Delsarte–Yudin and Cohn–Woo three-point bounds for 17 axes on ℝP³ with the long-range repulsion −√r

N = 17 undirected axes in ℝ⁴ act as classical particles. Two at an angle θ have the distance r = sin θ. (As unit quaternions they are orientations of a rigid body, and θ is half the rotation angle.) The energy E sums −√r over all 136 pairs, and E₀ is its minimum.

Bounds are rounded outwards (lower ones down, upper ones up). The percentages that pairs and triples leave or close come from the printed bounds.

With t = cos²θ, a pair has f(t) = −(1 − t)^(1/4). The zonal polynomials of ℝP³ are P₁ = (4t − 1)/3, P₂ = (16t² − 12t + 1)/5, P₃ = (64t³ − 80t² + 24t − 1)/7, P₄ = (256t⁴ − 448t³ + 240t² − 40t + 1)/9, … By the addition theorem, each structure factor S_k = 1 + (2/17) Σ_pairs P_k(t) is a sum of squares. For h = Σ c_k P_k,
E = 144.5 c₀ − 8.5 h(1) + Σ_pairs (f − h) + 8.5 Σ_(k≥1) c_k S_k,
so E₀ ≥ 144.5 c₀ − 8.5 h(1) if h ≤ f and c₁, c₂, … ≥ 0.

Where should h touch f? The uniform moments are ⟨t^j⟩ = 1/4, 1/8, 5/64, … If S₁ to S_m vanished, a particle's 16 partners would have Σ t^j = 17⟨t^j⟩ − 1 = 13/4, 9/8, 21/64, … up to j = m. Rule m, the Gauss or Radau quadrature for these sums, puts w partners at each root t of a polynomial. As f's derivatives are nonnegative, its Hermite interpolant there is an h ≤ f. Each has c_k ≥ 0, and proves E₀ ≥ 8.5 Σ w f. The last column is the rule's own 1 + Σ w P_(m+1)(t), which no real configuration can make negative. All entries are calculated from the unrounded t and w.
m | polynomial | t (w) | f(t) | lower bound | S_(m+1)
1 | 64t − 13 | 0.203 (16) | −0.9448 | −128.496 | −1.5
2 | t(26t − 9) | 0 (6.61), 9/26 (9.39) | −1.000, −0.8992 | −127.9577 | 0.56
At m = 3, 112t² − 24t − 3 has a root outside (0, 1). Rule 2 has S₄ = 2.8, S₅ = −0.45, S₆ = 1.2, S₇ = 1.3, S₈ = 1.2. Imposing S_k ≥ 0 up to k = 14 gives −127.9500.

For an explicit h of degree 2, round the nodes to 0, 0.35, 0.35 (doubled where h is tangent). Calculated unrounded and shown to 6 decimals, f's divided differences are
order 0: −1, −0.897901, −0.897901
order 1: 0.291712, 0.345346
order 2: 0.153241
h = −1 + 0.291712t + 0.153241t(t − 0.35)
= −1 + 0.238078t + 0.153241t²
= −0.921325 + 0.264756 P₁ + 0.047888 P₂.
Here f − h = t(t − 0.35)² f⁽³⁾(ξ)/6 ≥ 0, h(1) = −0.608681 and E₀ ≥ −127.958.

Could real particles follow rule 2? Call its shells A, B. The polynomials ℓ_a = Σ ℓ_ak P_k that are 1 on shell a and 0 on the others are 0.2778 − 2.1667 P₁, 0.7222 + 2.1667 P₁. Sums of their products would be uniform averages, so a pair in shell c, at t, would carry 17 Σ ℓ_ak ℓ_bk P_k(t)/n_k − ℓ_a(1)δ_bc − ℓ_b(1)δ_ac triangles with the other sides a and b, where n_k = 1, 9 counts harmonics. The table uses the unrounded t and ℓ.
ab on c | Gram determinant (best signs) | count
AA on A | 1 | 2.134
AB on A | 0.654 | 3.477
BB on A | 0.308 | 5.912
AA on B | 0.654 | 2.449
AB on B | 0.308 | 4.163
BB on B | 0.369 | 4.226
The counts aren't all integers.

For three distinct particles x, y, z let u = x·y, v = x·z, p = y·z − uv and q = (1 − u²)(1 − v²). The zonal polynomials of the azimuths about x become Q₀ = 1, Q₁ = p, Q₂ = (3p² − q)/2, Q₃ = (5p³ − 3pq)/2, Q₄ = (35p⁴ − 30p²q + 3q²)/8, Q₅ = (63p⁵ − 70p³q + 15pq²)/8, … Averaged over triples, for i, j of the parity of k, M_k[i, j] = 15⟨u^i v^j Q_k⟩ + ⟨u^(i+j) (1 − u²)^k⟩ is positive semidefinite, by the same addition theorem, and the Gram determinant requires q ≥ p². A semidefinite program adds this up to total degree D, and interval arithmetic verifies its bound.
D | moments | nearest shells t (w) with w > 0.06, uncertified | lower bound | seconds
8 | 14 | 0.01 (7.1), 0.35 (8.9) | no gain | 0.2
12 | 33 | 0 (4.6), 0.04 (2.6), 0.36 (8.8) | −127.9473 | 0.8
16 | 63 | 0.0002 (4.1), 0.05 (3.3), 0.29 (1), 0.37 (7.6) | −127.9384 | 1.1
20 | 107 | 0.0009 (4.5), 0.05 (1.9), 0.09 (1.3), 0.36 (8), 0.44 (0.3) | −127.9378 | 5.7
24 | 168 | 0.001 (4.5), 0.06 (3.2), 0.37 (8.3) | −127.9376 | 46

The best of 1000 numerical descents has, numerically, 10 kinds of site, with t from 0 to 0.513. Its verified energy gives −127.9376 ≤ E₀ ≤ −127.9149. Random positions average −124.482, so the correlation energy (the amount that the upper bound saves) is 3.433. Pairs alone leave 1.0% of the correlation energy. Triples close 0% of that at D = 8, 7.7% at D = 12, 33.0% at D = 16, 34.8% at D = 20 and 35.3% at D = 24, leaving 0.66%.

At D = 16 the gain over pairs (uncertified) falls to 95% without q ≥ p², 17% without M₁, 18% without M₂, 6% without M₃, 75% without M₄ and 43% without M₅. It stays above 95% without M₀. These tests don't cover the other constraints. At D = 24, S₁ to S₆ are 0, 0.0093, 0.71, 2.3, 0.26, 0.67 in the relaxed optimum (where 0 means under 10⁻⁴) and 0.00027, 0.011, 0.88, 2.0, 0.41, 0.97 in the trial. On the trial, the certificate's slack comes from M₅ (29%), M₂ (20%), M₄ (15%), M₃ (15%), penalized triangles (14%) and smaller terms (7%). No pair's slack can exceed the gap, so interval bounds on it show that a ground state has every r ≥ 0.23.